Quantum Max Cut on a graph with 14 vertices and 26 edges

On 14 qubits, hᵢⱼ = (1 − SWAPᵢⱼ)/2 projects on a singlet. Bound the top eigenvalue λ of Σ hᵢⱼ over the 26 edges 1–2, 1–3, 1–9, 2–3, 2–7, 3–4, 3–11, 4–5, 4–6, 4–7, 5–6, 5–11, 6–7, 6–13, 7–8, 7–14, 8–9, 8–10, 9–10, 9–11, 10–11, 10–14, 11–12, 12–13, 12–14, 13–14.

Bounds are rounded outwards (lower ones down, upper ones up). Percentages come from the printed bounds, and the share of λ that the matching achieves is rounded down.

Any state's score bounds λ from below. A maximum cut, {1,2,4,6,8,11,14} | {3,5,7,9,10,12,13}, misses 1–2, 4–6, 9–10, 12–13, and scores 22/2 as a product state. Singlets on the matching 1–9, 2–3, 4–5, 6–13, 7–14, 8–10, 11–12 leave 1/4 on the other edges, and score 7 + 19/4 = 11.75.

From above, a star of d edges has Σh ≤ (d+1)/2, so the positive parts of 2⟨h⟩ − 1 form a fractional matching. Its dual, yᵢ + yⱼ ≥ 1 with y = 1/2 on every vertex, gives λ ≤ (26 + 7)/2 = 16.5.

Squares of Hermitian operators are nonnegative, and expand by h² = h and {hᵢⱼ, hᵢₖ} = (hᵢⱼ + hᵢₖ − hⱼₖ)/2. Images are under (1 13)(2 12)(3 14)(4 10)(5 8)(6 9)(7 11).
  (8 − 5h₃,₄ − 4h₄,₅ − 2(h₄,₆ + h₄,₇))² = 64 − 35h₃,₄ − 30h₄,₅ − 17(h₄,₆ + h₄,₇) − 10h₃,₅ − 5(h₃,₆ + h₃,₇) − 4(h₅,₆ + h₅,₇) − 2h₆,₇, weight 9, 2 images
  (2 − (h₂,₇ + h₇,₈ + h₇,₁₄))² = 4 − 2(h₂,₇ + h₇,₈ + h₇,₁₄) − 0.5(h₂,₈ + h₂,₁₄ + h₈,₁₄), weight 24, 2 images
  (5 − 2(h₂,₇ + h₇,₈ + h₇,₁₄) − (h₄,₇ + h₆,₇))² = 25 − 10(h₂,₇ + h₇,₈ + h₇,₁₄) − 5.5(h₄,₇ + h₆,₇) − (h₂,₄ + h₂,₆ + h₄,₈ + h₄,₁₄ + h₆,₈ + h₆,₁₄) − 2(h₂,₈ + h₂,₁₄ + h₈,₁₄) − 0.5h₄,₆, weight 27, 2 images
  (8 − 5h₁,₉ − 4h₈,₉ − 2(h₉,₁₀ + h₉,₁₁))² = 64 − 35h₁,₉ − 30h₈,₉ − 17(h₉,₁₀ + h₉,₁₁) − 10h₁,₈ − 5(h₁,₁₀ + h₁,₁₁) − 4(h₈,₁₀ + h₈,₁₁) − 2h₁₀,₁₁, weight 9, 2 images
  (3 − 2(h₁,₂ + h₁,₃ + h₂,₃))² = 9 − 6(h₁,₂ + h₁,₃ + h₂,₃), weight 53, 2 images
The weighted sum is ≥ 0, with constant 2×9×64 + 2×24×4 + 2×27×25 + 2×9×64 + 2×53×9 = 4800. Dropping non-edges, each coefficient of −h should reach 318:
  1–2, 12–13: 53×6 = 318
  1–3, 13–14: 53×6 = 318
  1–9, 6–13: 9×35 = 315, short by 3 each
  2–3, 12–14: 53×6 = 318
  2–7, 11–12: 24×2 + 27×10 = 318
  3–4, 10–14: 9×35 = 315, short by 3 each
  3–11, 7–14: 24×2 + 27×10 = 318
  4–5, 8–10: 9×30 + 9×4 = 306, short by 12 each
  4–6, 9–10: 2×9×17 + 27×0.5 = 319.5
  4–7, 10–11: 9×17 + 27×5.5 + 9×2 = 319.5
  5–6, 8–9: 9×4 + 9×30 = 306, short by 12 each
  5–11, 7–8: 24×2 + 27×10 = 318
  6–7, 9–11: 9×2 + 27×5.5 + 9×17 = 319.5
Since h ≤ 1, λ ≤ (4800 + 60)/318 < 15.2831.

Diagonalization certifies 13.9572 ≤ λ ≤ 13.9573. Measured from the lower end, the stars are 18% off and these squares 9.5%. At level k of a hierarchy, a semidefinite program finds the best sum of squares of degree-k polynomials in Paulis or swaps:
  Pauli level 1 (49 moments): λ ≤ 20.3383, 46% off
  swap level 1 (1582 moments, 1 s): λ ≤ 14.3026, 2.5% off
  Pauli level 2 (1582 moments, 2 s): λ ≤ 14.1053, 1.1% off

Uncertified ⟨h⟩ at swap level 1 (in brackets, the top eigenstate), for one edge of each symmetry class: 0.40 (0.20) on 1–2, 0.46 (0.49) on 1–3, 0.82 (0.89) on 1–9, 0.59 (0.64) on 2–3, 0.66 (0.66) on 2–7, 0.68 (0.63) on 3–4, 0.53 (0.55) on 3–11, 0.69 (0.71) on 4–5, 0.25 (0.19) on 4–6, 0.51 (0.54) on 4–7, 0.50 (0.44) on 5–6, 0.60 (0.58) on 5–11, 0.46 (0.46) on 6–7. The relaxation puts 24.015 on the 78 pairs within {1…11,13,14}, where a total spin ≥ 1/2 allows (13 − 1)(13 + 3)/8 = 24. That constraint with its symmetry images gains almost nothing.

By the printed squares alone, the matching achieves 11.75/15.2831 ≥ 76.8% of λ.